Klein–Gordon levels of a spinless particle in the Tietz potential, from both sides

In the continuum in three dimensions (ħ = c = 1, unit mass), (E − V)²ψ = (1 − ∇²)ψ with V = −1.2/(r(1 + 0.02r)²). The less singular solution is taken at r = 0. Bound the lowest positive E for ℓ = 1, ℓ = 2 and ℓ = 3. Errors are relative to the binding energy 1 − E.

Bounds are rounded outwards (lower ones down, upper ones up). Errors come from the printed numbers.

In each sector, and for any φ(r), completing a square gives 1 − ∇² ≥ M = 1 + φ′ + (2ℓ + 2)φ/r − φ². A solution needs (E − V)² ≥ M somewhere, and V ≤ 0, so E ≥ inf L with L = V + √M. From above, a trial energy E < 1 is at or above the level once ⟨(E − V)²⟩ ≥ 1 + ⟨p²⟩ in some state, so any reduced radial function u gives E ≤ ⟨V⟩ + √(1 + ⟨p²⟩ − ⟨V²⟩ + ⟨V⟩²). From a simple start, and with coefficients from convex optimization, each step adds the term that does best and can be rounded and proved in interval arithmetic, with near ties going to the shorter formula. A few of the others, picked by rank, are compared with it, using unrounded and uncertified optima. The tables give L at a few radii, the lower bound's error, and the time to round and prove it. Errors are measured from the middle of a validated node count's interval.

Take ℓ = 1. As V ≥ −1.2/r, N = ½ + √(2.25 − 1.44) ≈ 1.40000 gives E ≥ N/√(N² + 1.44) ≥ 0.759 (23%).
1. With φ = 0.67/r + 0.606, M = 1.5611/r² + 1.61196/r + 0.632764 and L ≥ 0.7953, tightest at r ≈ 1.4 and ∞.
2. Adding r/(10 + r) removes 87% of the error. That gain would be 96% as large with e^(−0.1r) and 45% with 1/(1 + r). With φ = 0.6/r + 0.655 − 0.06r/(10 + r), M = 1.44/r² + 1.834/r + 0.570975 − 0.228/(10 + r) + 0.0786r/(10 + r) + 0.06r/(10 + r)² − 0.0036r²/(10 + r)² and L ≥ 0.8027, tightest at r ≈ 2.1.
3. Adding r e^(−0.1r) removes 99% of the error. That gain would be about as large with e^(−0.2r) and 54% with 1/√r. With φ = 0.6/r + 0.64805 − 0.054r/(10 + r) + 0.003645r e^(−0.1r), φ′ + 4φ/r = 1.8/r² + 2.5922/r − 0.108(25 + 2r)/(10 + r)² + 0.0003645(50 − r)e^(−0.1r) and L ≥ 0.803796, tightest at r ≈ 1.4 and 4.1.
A node count gives 0.80380867 < E < 0.80380868.
step | L(0.4) | L(1.2) | L(2.4) | L(4.1) | L(7) | error | time
1 | 0.8447 | 0.7957 | 0.7999 | 0.8077 | 0.8141 | 4.3% | 50 ms
2 | 0.8074 | 0.8036 | 0.8028 | 0.8043 | 0.8073 | 0.57% | 0.1 s
3 | 0.803877 | 0.803797 | 0.803802 | 0.803796 | 0.803929 | 0.0065% | 0.2 s
u = r² e^(−0.88r) has ⟨p²⟩ = 0.7744, ⟨V⟩ ≈ −0.48375 and ⟨V²⟩ ≈ 0.32620, so the root is about 1.29700 and E ≤ 0.8133 (4.8%). u = r^1.4 e^(−0.644r) has ⟨p²⟩ ≈ 0.88872000, ⟨V⟩ ≈ −0.50786849 and ⟨V²⟩ ≈ 0.42614986, so the root is about 1.31167852 and E ≤ 0.8038101 (0.00073%). The Schrödinger level, near 0.8627 with its rest mass, is too high by about 30%.

Take ℓ = 2. As V ≥ −1.2/r, N = ½ + √(6.25 − 1.44) ≈ 2.69317 gives E ≥ N/√(N² + 1.44) ≥ 0.9134 (82%).
1. With φ = 0.8/r + 0.32, M = 3.36/r² + 1.408/r + 0.8976 and L ≥ 0.9474, tightest at r ≈ 5.5 and ∞.
2. Adding r e^(−0.1r) removes 90% of the error. That gain would be 99.8% as large with r/(100 + r²). With φ = 0.53/r + 0.306 + 0.015r e^(−0.1r), M = 2.3691/r² + 1.51164/r + 0.906364 + 0.0891e^(−0.1r) − 0.01068r e^(−0.1r) − 0.000225r²e^(−0.2r) and L ≥ 0.9518, tightest at r ≈ 4.3 and 11.
3. Adding 1/(20 + r) removes 78% of the error. That gain would be 93% as large with e^(−r). With φ = 0.32/r + 0.3054 + 0.004r e^(−0.1r) + 1.777/(20 + r), φ′ + 6φ/r = 1.6/r² + 1.8324/r + 0.0004(70 − r)e^(−0.1r) + 8.885(24 + r)/(r(20 + r)²) and L ≥ 0.95219, tightest at r ≈ 3.0 and 7.9.
A node count gives 0.95229832 < E < 0.95229833.
step | L(2) | L(4.8) | L(7.7) | L(12) | L(20) | error | time
1 | 1.0078 | 0.9481 | 0.9493 | 0.9539 | 0.9575 | 10% | 50 ms
2 | 0.96491 | 0.95185 | 0.95207 | 0.95186 | 0.95395 | 1.0% | 0.1 s
3 | 0.95245 | 0.95224 | 0.95219 | 0.95240 | 0.95360 | 0.23% | 0.2 s
u = r³ e^(−0.43r) has ⟨p²⟩ = 0.1849, ⟨V⟩ ≈ −0.133410 and ⟨V²⟩ ≈ 0.023332, so the root is about 1.085986 and E ≤ 0.95258 (0.59%). u = r^2.62 e^(−0.375r) has ⟨p²⟩ ≈ 0.18507287, ⟨V⟩ ≈ −0.13330874 and ⟨V²⟩ ≈ 0.02429287, so the root is about 1.08561099 and E ≤ 0.9523023 (0.0083%).

Take ℓ = 3. As V ≥ −1.2/r, N = ½ + √(12.25 − 1.44) ≈ 3.78786 gives E ≥ N/√(N² + 1.44) ≥ 0.9533 (239%).
1. With φ = 1.4/r + 0.18, M = 7.84/r² + 0.936/r + 0.9676 and L ≥ 0.9836, tightest at r ≈ 12 and ∞.
2. Adding r/(50 + r) removes 99.8% of the error. That gain would be 98% as large with e^(−0.02r). With φ = 0.223/r + 0.2947 − 0.15106r/(50 + r), M = 1.511271/r² + 2.2261638/r + 0.91315191 − 1.29216724/(50 + r) + 0.089034764r/(50 + r) + 0.15106r/(50 + r)² − 0.0228191236r²/(50 + r)² and L ≥ 0.9862312, tightest at r ≈ 9.2 and 19.
3. Adding e^(−0.05r) removes 98% of the error. That gain would be 93% as large with r/√(400 + r²). With φ = 0.213/r + 0.2838 − 0.127873r/(50 + r) + 0.0131569e^(−0.05r), φ′ + 8φ/r = 1.491/r² + 2.2704/r − 0.255746(225 + 4r)/(50 + r)² + 0.000657845(160/r − 1)e^(−0.05r) and L ≥ 0.98623698, tightest at r ≈ 8.3 and 17.
A node count gives 0.986237122 < E < 0.986237124.
step | L(6) | L(11) | L(16) | L(23) | L(30) | error | time
1 | 0.9987 | 0.9838 | 0.9849 | 0.9870 | 0.9881 | 19% | 50 ms
2 | 0.9862711 | 0.9862328 | 0.9862325 | 0.9862344 | 0.9862591 | 0.043% | 0.1 s
3 | 0.98623813 | 0.98623706 | 0.98623699 | 0.98623713 | 0.98623717 | 0.0010% | 0.3 s
u = r⁴ e^(−0.27r) has ⟨p²⟩ = 0.0729, ⟨V⟩ ≈ −0.049109 and ⟨V²⟩ ≈ 0.003153, so the root is about 1.035451 and E ≤ 0.98635 (0.82%). u = r^3.46 e^(−0.236r) has ⟨p²⟩ ≈ 0.07466666, ⟨V⟩ ≈ −0.04997992 and ⟨V²⟩ ≈ 0.00340314, so the root is about 1.03622464 and E ≤ 0.9862448 (0.056%).

Without the node counts, the best bounds above put the steps from one of these levels to the next between 0.14837 and 0.14851, and between 0.03393 and 0.03406.